Forces and potentials from energy bounds for ¹A₁, ³B₂ and ³A₁ in two electrons on three charges 2/3 (isosceles triangle with apex angle 90°, R = 4 bohr)

Two electrons move in the continuum around fixed point charges: X(1) and X(3) are each a distance R from X(2), at an angle of 90°, where R = 4. In atomic units Ĥ = h₁ + h₂ + 1/r₁₂, with h = −∇²/2 − (2/3)/r_X(1) − (2/3)/r_X(2) − (2/3)/r_X(3). Energies omit the Coulomb energy among the centres, 2·(4/9)/4 + (4/9)/5.657 ≈ 0.301. The point group is C2v, with X(1) at (0, 2.83, −0.94), X(2) at (0, 0, 1.89) and X(3) at (0, −2.83, −0.94). In each of the sectors ¹A₁ (totally symmetric), ³B₂ (transforming like y) and ³A₁, the levels are E₀ ≤ E₁ ≤ …, with each multiplet counted once. What does an enclosure of E₀ prove about the exact state?

Bounds are rounded outwards (lower ones and ρ down, upper ones up), and the factor 2λ + 2c − s is rounded up. Relative widths come from the printed numbers.

Certified lower bounds on the levels of h include −0.5970 (1a₁), −0.4749 (1b₂), −0.4283 (2a₁), −0.2674 (3a₁), −0.2387 (4a₁) and −0.2339 (2b₂). Their sums bound the levels of Ĥ, as the repulsion is positive. Bazley's projection, 1/r₁₂ ≥ (Q r₁₂ Q)⁻¹ with Q spanned by the pairs of 39 orbitals, restores part of it:

sector | some low configurations without repulsion | Bazley's E₀ ≥ | Bazley's E₁ ≥
¹A₁ | (1a₁)² −1.1940, 1a₁ 2a₁ −1.0253, (1b₂)² −0.9498 | −0.9104 | −0.7577
³B₂ | 1a₁ 1b₂ −1.0719, 1b₂ 2a₁ −0.9032, 1a₁ 2b₂ −0.8309 | −0.8677 | −0.7060
³A₁ | 1a₁ 2a₁ −1.0253, 1a₁ 3a₁ −0.8644, 1a₁ 4a₁ −0.8357 | −0.8057 | −0.6955

A normalized ψ of K correlated Gaussians has λ = ⟨Ĥ⟩ and r = (Ĥ − λ)ψ. Even with half its kinetic energy, h is certified to stay above −0.84. So with T the electrons' kinetic energy and any s > 0, Ĥ + c ≥ (T + s)/2 for c = 1.68 + s/2. Given ρ ≤ E₁ and μ ≥ ⟨r|(Ĥ + c)⁻¹|r⟩, the weighted Temple inequality bounds λ − E₀ by ε = μ(ρ + c)/(ρ − λ). Where Bazley's bound on E₀ is closer, ε is the distance to that. The part χ of ψ orthogonal to the exact state lies above ρ and has ⟨χ|Ĥ − E₀|χ⟩ ≤ ε, so ‖χ‖² ≤ b = ε/(ρ − λ) and ⟨χ|T|χ⟩ ≤ τ = 2ε + (2λ + 2c − s)b. By hydrogen's inequality ⟨χ|1/r|χ⟩ ≤ ‖χ‖‖∇χ‖, its 1/r₁₂ is at most √(bτ), and its Σ1/r over both electrons twice that. For an operator A ≥ 0, √⟨A⟩ obeys the triangle inequality, so the exact mean lies between the two values (√⟨ψ|A|ψ⟩ ± √⟨χ|A|χ⟩)², once the larger is divided by 1 − b. Each step is rounded outwards, with μ covering the rounding of λ, and each ± has one more unit in its last digit for the rounding of the root before it.

¹A₁ has ρ = −0.758, s = 0.5 and c = 1.93. Some smaller bases give:

K | λ | μ | ε | b | τ | √(T in ψ) ± √τ | exact T
32 | −0.90662 | 0.000365 | 0.00288 | 0.0194 | 0.0359 | 0.627 ± 0.191 | [0.19, 0.69]
64 | −0.906754 | 5.10×10⁻⁵ | 0.000402 | 0.00271 | 0.00501 | 0.6268 ± 0.0709 | [0.30, 0.49]
128 | −0.9067729 | 5.37×10⁻⁶ | 0.0000424 | 0.000285 | 0.000527 | 0.6269 ± 0.0231 | [0.364, 0.423]

At K = 256 (79 s), λ = −0.90677469 and μ = 6.27×10⁻⁷. Rounding up, ε = 0.00000494, b = 0.00000494/0.14877469 = 3.33×10⁻⁵, τ = 2·0.00000494 + 1.55·3.33×10⁻⁵ = 6.15×10⁻⁵ and √(bτ) = 4.53×10⁻⁵.

A | mean in ψ | its root ± √(bound in χ) | exact mean | relative width
T | 0.392964 | 0.62687 ± 0.00786 | [0.383, 0.403] | 5.1%
1/r₁₂ | 0.230353 | 0.47995 ± 0.00675 | [0.223, 0.237] | 6.1%
Σ1/r_X(1) | 0.741625 | 0.86118 ± 0.00953 | [0.725, 0.759] | 4.6%
Σ1/r_X(2) | 0.811888 | 0.90105 ± 0.00953 | [0.794, 0.830] | 4.4%

³B₂ has ρ = −0.706, s = 0.5 and c = 1.93. Some smaller bases give:

K | λ | μ | ε | b | τ | √(T in ψ) ± √τ | exact T
32 | −0.86593 | 0.000227 | 0.00174 | 0.0109 | 0.0213 | 0.695 ± 0.147 | [0.30, 0.72]
64 | −0.866026 | 2.61×10⁻⁵ | 0.000200 | 0.00125 | 0.00244 | 0.6953 ± 0.0495 | [0.41, 0.56]
128 | −0.8660355 | 2.78×10⁻⁶ | 0.0000213 | 0.000134 | 0.000262 | 0.6953 ± 0.0163 | [0.461, 0.507]

At K = 256 (81 s), λ = −0.86603635 and μ = 4.75×10⁻⁷. Rounding up, ε = 0.00000364, b = 0.00000364/0.16003635 = 2.28×10⁻⁵, τ = 2·0.00000364 + 1.63·2.28×10⁻⁵ = 4.45×10⁻⁵ and √(bτ) = 3.19×10⁻⁵.

A | mean in ψ | its root ± √(bound in χ) | exact mean | relative width
T | 0.483448 | 0.69530 ± 0.00669 | [0.474, 0.493] | 3.9%
1/r₁₂ | 0.190541 | 0.43651 ± 0.00566 | [0.1856, 0.1956] | 5.2%
Σ1/r_X(1) | 0.810919 | 0.90051 ± 0.00800 | [0.796, 0.826] | 3.7%
Σ1/r_X(2) | 0.688200 | 0.82958 ± 0.00800 | [0.674, 0.702] | 4.1%

³A₁ has ρ = −0.696, s = 0.5 and c = 1.93. Some smaller bases give:

K | λ | μ | ε | b | τ | √(T in ψ) ± √τ | exact T
32 | −0.80295 | 0.000497 | 0.00275 | 0.0258 | 0.0510 | 0.699 ± 0.227 | [0.22, 0.89]
64 | −0.803145 | 7.22×10⁻⁵ | 0.000832 | 0.00777 | 0.0154 | 0.699 ± 0.126 | [0.32, 0.69]
128 | −0.803172 | 8.99×10⁻⁶ | 0.000104 | 0.000971 | 0.00192 | 0.6989 ± 0.0440 | [0.42, 0.56]

At K = 256 (82 s), λ = −0.8031758 and μ = 1.43×10⁻⁶. Rounding up, ε = 0.0000165, b = 0.0000165/0.1071758 = 0.000154, τ = 2·0.0000165 + 1.76·0.000154 = 0.000305 and √(bτ) = 0.000217.

A | mean in ψ | its root ± √(bound in χ) | exact mean | relative width
T | 0.48840 | 0.6989 ± 0.0176 | [0.464, 0.514] | 10%
1/r₁₂ | 0.20388 | 0.4515 ± 0.0149 | [0.190, 0.218] | 14%
Σ1/r_X(1) | 0.65163 | 0.8072 ± 0.0210 | [0.618, 0.687] | 11%
Σ1/r_X(2) | 0.93993 | 0.9695 ± 0.0210 | [0.899, 0.982] | 8.8%

The total energy E is E₀ ∈ [λ − ε, λ] plus the centres' own [0.3007, 0.3008]. The virial theorem gives the force on a uniform stretch, −R dE/dR = E + ⟨T⟩:

state | E | E + ⟨T⟩ | dE/dR | the frame tends to
¹A₁ | [−0.6061, −0.6059] | [−0.2231, −0.2029] | [0.0507, 0.0558] | shrink
³B₂ | [−0.5654, −0.5652] | [−0.0914, −0.0722] | [0.0180, 0.0229] | shrink
³A₁ | [−0.5025, −0.5023] | [−0.0385, 0.0117] | [−0.003, 0.010] | undecided

The exact means are ordered (with overlapping ones in braces) as follows.
T: ¹A₁ < {³A₁, ³B₂}
1/r₁₂: {³B₂, ³A₁} < ¹A₁
Σ1/r_X(1): ³A₁ < ¹A₁ < ³B₂
Σ1/r_X(2): ³B₂ < ¹A₁ < ³A₁